Li²⁺ in a spherical cavity with a screening cloud and a Robin wall: local-energy bounds

In atomic units, H = −½∇² − 3/r + 3 − (4/9)r² acts in the 3D continuum region r < 1.5, with ∂ψ/∂r = −ψ at r = 1.5. The terms after the first two are the potential of a uniform cloud of charge −3 that fills the ball. Bound E, the lowest level with ℓ = 3, from both sides. Levels are counted within that sector.

Bounds are rounded outwards (lower ones down, upper ones up). Gaps come from the printed numbers.

Put r = 1.5x and write the radial function as r³ f(x). On 0 < x < 1,
  Hf = [−2x f″ − 16f′ − (18 − 27x + 9x³)f]/(9x).
The boundary condition is f′(1) = −(9/2)f(1). If f > 0 inside, E lies between the extremes of the local energy e = Hf/f (Barta). For e to stay finite, f needs f′(0) = −(9/8)f(0) (the cusp).

For f = a₀ + a₁x + a₂x² that means 9a₀ + 8a₁ = 0 and 9a₀ + 11a₁ + 13a₂ = 0, so f = 104 − 117x + 27x². Then e = (438 − 405x − 23x² + 117x³ − 27x⁴)/(104 − 117x + 27x²), which is least at x = 0 and greatest at x = 1, so 219/52 ≤ E ≤ 50/7.

Degree 3 allows:
  f = 40 − 45x + 9x³,
  f′ = −45 + 27x²,
  f″ = 54x,
  9x·Hf = 1890x − 1755x² − 522x³ + 648x⁴ − 81x⁶,
  e = (210 − 195x − 58x² + 72x³ − 9x⁵)/(40 − 45x + 9x³).
Expand both polynomials in x^j(1 − x)^(5 − j):
j | numerator | denominator | ratio
0 | 210 | 40 | 5.25
1 | 855 | 155 | 5.52
2 | 1262 | 220 | 5.74
3 | 828 | 139 | 5.96
4 | 240 | 38 | 6.32
5 | 20 | 4 | 5.00
The denominators are positive, so f has no other zero and e is a weighted mean of the ratios. Rows 5 and 4 prove 5.00 ≤ E ≤ 6.32. Subdivision sharpens that to 5.00 ≤ E ≤ 5.91, with e least at x = 1.

Degree 4 does better:
  f = 216 − 243x − 24x² + 100x³ − 27x⁴,
  f′ = −243 − 48x + 300x² − 108x³,
  f″ = −48 + 600x − 324x²,
  9x·Hf = 11070x − 12129x² − 2016x³ + 5373x⁴ − 513x⁵ − 900x⁶ + 243x⁷,
  e = (3690 − 4043x − 672x² + 1791x³ − 171x⁴ − 300x⁵ + 81x⁶)/(648 − 729x − 72x² + 300x³ − 81x⁴).
Expand both polynomials in x^j(1 − x)^(6 − j):
j | numerator | denominator | ratio
0 | 3690 | 648 | 5.6944
1 | 18097 | 3159 | 5.7287
2 | 34463 | 6003 | 5.7410
3 | 32473 | 5682 | 5.7151
4 | 16090 | 2817 | 5.7118
5 | 3968 | 693 | 5.7258
6 | 376 | 66 | 5.6970
Rows 0 and 2 prove 5.6944 ≤ E ≤ 5.7410. Subdivision sharpens that to 5.6944 ≤ E ≤ 5.7259, with e least at x = 0.

The next level in the sector is Δ ≈ 10.6 higher. Polynomials fitted to flatten e about a numerical solution's energy, checked exactly, give:
degree | lower | upper | gap/Δ | seconds
4 | 5.700 | 5.726 | 0.0025 | 0.008
6 | 5.71343 | 5.71419 | 7.2e-5 | 0.01
8 | 5.7137960 | 5.7137980 | 1.9e-7 | 0.01

At E ≈ 5.714 the eigenfunction's series begins 1 − 1.13x − 0.116x² + 0.493x³ − 0.171x⁴, and f/216 begins 1 − 1.13x − 0.111x² + 0.463x³ − 0.125x⁴. The printed f of degree 4 has ⟨r⟩ ≈ 1.234, against 1.234 for the eigenfunction (both uncertified). Its bounds are 0.0030 Δ apart, while its mean energy is only 2.4e-7 Δ above E (from unrounded values).

The sector's lowest level of H + g/r is concave in g, with slope ⟨1/r⟩. Local-energy bounds put it above 5.797324 at g = 0.1, above 5.630218 at g = −0.1 and below 5.713798 at g = 0. The two chords give 0.83526 ≤ ⟨1/r⟩ ≤ 0.83580.